Temple and Schur bounds for Cr₂Ni₂ as a butterfly

Sites 1, 2 are Cr³⁺ (s = 3/2); sites 3, 4 are Ni²⁺ (s = 1). H = Σ J Sᵢ·Sⱼ over 5 bonds (model values, cm⁻¹):
J = 20 on 1–3, 1–4, 2–4
J = 18 on 2–3
J = 11 on 1–2
Bound E(S), the lowest energy of total spin S, and find the ground state's spin.

Bounds are rounded outwards (lower ones down, upper ones up), and the terms of Schur's sum are rounded up. Errors and differences come from the printed numbers.

With S(…) summing spins, H is H₀ = 11 S₁·S₂ + 20 S(1,2)·S(3,4) plus V = −2 S₂·S₃. If S(1,2) and S(3,4) have spins a and b, H₀ has Kambe's levels ε = −4.5 a(a+1) − 10 b(b+1) + 10 S(S+1) − 41.25. Also −2 S₂·S₃ ≥ −2×(3/2)×1 = −3.

By Weyl, a sector's nth level is at least its nth ε − 3; ρ is this bound for n = 2. Its first Kambe state has ⟨H⟩ = η ≥ E, where each bond of V adds J × projection factors × the dot product of the groups it joins. V's squared elements w to other states follow from 6j symbols, and only nonzero ones are listed. Temple gives E ≥ η − Σw/(ρ − η) if η < ρ. The Schur complement gives E ≥ L if L < ρ and Σ w/(ε − 3 − L) ≤ η − L.

S = 1, 7 multiplets: (a, b) = (3, 2) at ε = −135.25, (2, 2) at −108.25, (1, 2) at −90.25, (2, 1) at −68.25, …
  η = −135.25 − 2×(1/2)×(1/2)×(−8) = −131.25, and ρ = −111.25.
  To (2, 2) at −108.25: w = 2²×7/40 = 0.7
  To (2, 1) at −68.25: w = 2²×21/40 = 2.1
  Temple: E ≥ −131.25 − 2.8/20 ≥ −131.3900.
  Schur: L = −131.3199 works, as 0.7/20.0699 + 2.1/60.0699 ≤ 0.03488 + 0.03496 = 0.06984 ≤ 0.0699.

S = 0, 3 multiplets: (a, b) = (2, 2) at ε = −128.25, (1, 1) at −70.25, (0, 0) at −41.25.
  η = −128.25 − 2×(1/2)×(1/2)×(−6) = −125.25, and ρ = −73.25.
  To (1, 1) at −70.25: w = 2²×1 = 4
  Temple: E ≥ −125.25 − 4/52 ≥ −125.3270.
  Schur: L = −125.3269 works, as 4/52.0769 ≤ 0.07681 ≤ 0.0769.

Diagonalization certifies −131.311360 ≤ E(1) ≤ −131.311359. Errors from that upper end, relative to η − E ≈ −131.25 + 131.311359 = 0.061359, with Schur and Ritz keeping the lowest Kambe states exactly:
  Weyl: ≥ −138.25 (11308%)
  Temple: ≥ −131.3900 (128%)
  1 state: ≥ −131.3199 (14%), ≤ −131.25 (100%)
  2 states: ≥ −131.3139 (4.1%), ≤ −131.2774 (55%)
  3 states: ≥ −131.3139 (4.1%), ≤ −131.2774 (55%)
  5 states: ≥ −131.311361 (<0.01%), ≤ −131.311330 (0.047%)

For other spins Weyl gives E(2) ≥ −98.25 from (3, 2), E(3) ≥ −38.25 from (3, 2), E(4) ≥ 41.75 from (3, 2), and no less for the rest. So S = 1 is lowest, by between −125.3269 + 131.311359 = 5.984459 and −125.25 + 131.31136 = 6.06136 cm⁻¹.